A donor and its image at an impenetrable interface

Let r₁ and r₂ be the distances from z = −3 and z = 3 on the axis. An electron is kept to z > 0, with ψ = 0 on the boundary and H = −½∇² − 0.5/r₁ − 1/r₂ (its own image is neglected), in effective atomic units. Enclose E, the lowest level with L_z = 1, in the 3D continuum.

Bounds are rounded outwards (lower ones down, upper ones up), as are the least and greatest ratios before they are added. Gaps come from the printed numbers.

Removing the wall and merging the charges gives E ≥ −9/32. Dropping the image and moving the wall up to the nucleus instead gives E ≤ −1/18.

With ξ, η = (r₁ ± r₂)/6 and ψ = (x + iy) f(ξ)g(η), 2r₁r₂(H − ε)ψ/ψ = α(ξ) + β(η), where
  αf = (1 − ξ²)f″ − 4ξf′ − (18εξ² + 9ξ)f,
  βg = (η² − 1)g″ + 4ηg′ + (18εη² − 3η)g.
For positive f and g that vanish at the wall, min α + min β ≥ 0 proves E ≥ ε, and max α + max β ≤ 0 proves E ≤ ε, since (H − ε)ψ/ψ then has one sign (Barta). Write ε = −p²/18. Put t = (ξ − 1)/(ξ + 1) in f and η = 1 − t in g, with derivatives in t from now on. The form f = e^(−pξ)(ξ + 1)^σ u(t), with σ = 4.5/p − 2, keeps α bounded. When a quotient's numerator and denominator are expanded in t^j(1 − t)^(n − j), it is a weighted mean of the ratios of their coefficients.

At p = 1.72:
  1849αu = −(1849t − 3698t² + 1849t³)u″ − (3698 − 14140.12t − 2279t²)u′ − (728.7984 + 1841.75t)u,
  u = 8 + t,
  α = (−9528.3872 − 1322.6784t + 437.25t²)/[1849(8 + t)],
  with ratios −9528.3872/14792 ≈ −0.644, −20379.4528/31433 ≈ −0.648, −10413.8156/16641 ≈ −0.626.
  βg = −(2t − t²)g″ − (4 − 4t)g′ − (5.9584 − 8.9168t + 2.9584t²)g, and a finite β needs g″(1) = 0,
  g = (1 − t)(25 − 17t + 12t² − 5t³ + 2t⁴) = 25 − 42t + 29t² − 17t³ + 7t⁴ − 2t⁵,
  β = (19.04 − 23.7872t + 52.9536t² − 48.9136t³ − 12.0016t⁴ + 32.6256t⁵ − 5.9168t⁶)/(25 − 17t + 12t² − 5t³ + 2t⁴),
  with ratios 19.04/25 ≈ 0.762, 90.4528/133 ≈ 0.680, 219.6176/302 ≈ 0.727, 305.8288/373 ≈ 0.820, 206.7072/264 ≈ 0.783, 69/102 ≈ 0.676, 14/17 ≈ 0.824.
Since −0.65 + 0.67 > 0, E ≥ −0.16436.

At p = 1.7:
  289αu = −(289t − 578t² + 289t³)u″ − (578 − 2169.2t − 374t²)u′ − (174.59 + 308t)u,
  u = 8 + t,
  α = (−1974.72 − 469.39t + 66t²)/[289(8 + t)],
  with ratios −1974.72/2312 ≈ −0.854, −4418.83/4913 ≈ −0.899, −2378.11/2601 ≈ −0.914.
  βg = −(2t − t²)g″ − (4 − 4t)g′ − (5.89 − 8.78t + 2.89t²)g,
  g = (1 − t)(25 − 17t + 12t² − 5t³ + 2t⁴) = 25 − 42t + 29t² − 17t³ + 7t⁴ − 2t⁵,
  β = (20.75 − 28.37t + 57.81t² − 52.06t³ − 10.36t⁴ + 32.01t⁵ − 5.78t⁶)/(25 − 17t + 12t² − 5t³ + 2t⁴),
  with ratios 20.75/25 ≈ 0.830, 96.13/133 ≈ 0.723, 227.21/302 ≈ 0.752, 310.48/373 ≈ 0.832, 207.87/264 ≈ 0.787, 69/102 ≈ 0.676, 14/17 ≈ 0.824.
Since −0.85 + 0.84 < 0, E ≤ −0.16055.

Polynomials fitted to flatten α and β do better, and are checked exactly. Numerical solutions guide the fits and each ε. The ranges are taken at ε ≈ E, and gaps are relative to the free level's binding 1/8 for charge 1.
degree | range of α | range of β | lower | upper | relative gap | seconds
2 | 6.4e-5 | 5.9 | −0.26 | −0.10 | 1.3 | 0.2
3 | 1.5e-6 | 0.43 | −0.1661 | −0.1576 | 0.068 | 0.1
4 | 6.7e-8 | 0.34 | −0.1658 | −0.1590 | 0.054 | 0.1
6 | 3.6e-10 | 0.012 | −0.16259 | −0.16234 | 0.0020 | 0.2
8 | 4.0e-12 | 5.2e-4 | −0.162475 | −0.162464 | 8.8e-5 | 0.2
11 | 1.1e-14 | 4.2e-6 | −0.162469973 | −0.162469890 | 6.6e-7 | 0.2
α and β approach the separation constants −0.7584 and 0.7584 (uncertified).

Varying the nucleus's z:
nucleus's z | lower | upper
2.1 | −0.15471 | −0.15470
2.7 | −0.16058 | −0.16057
3 | −0.16247 | −0.16246
4.2 | −0.16485 | −0.16484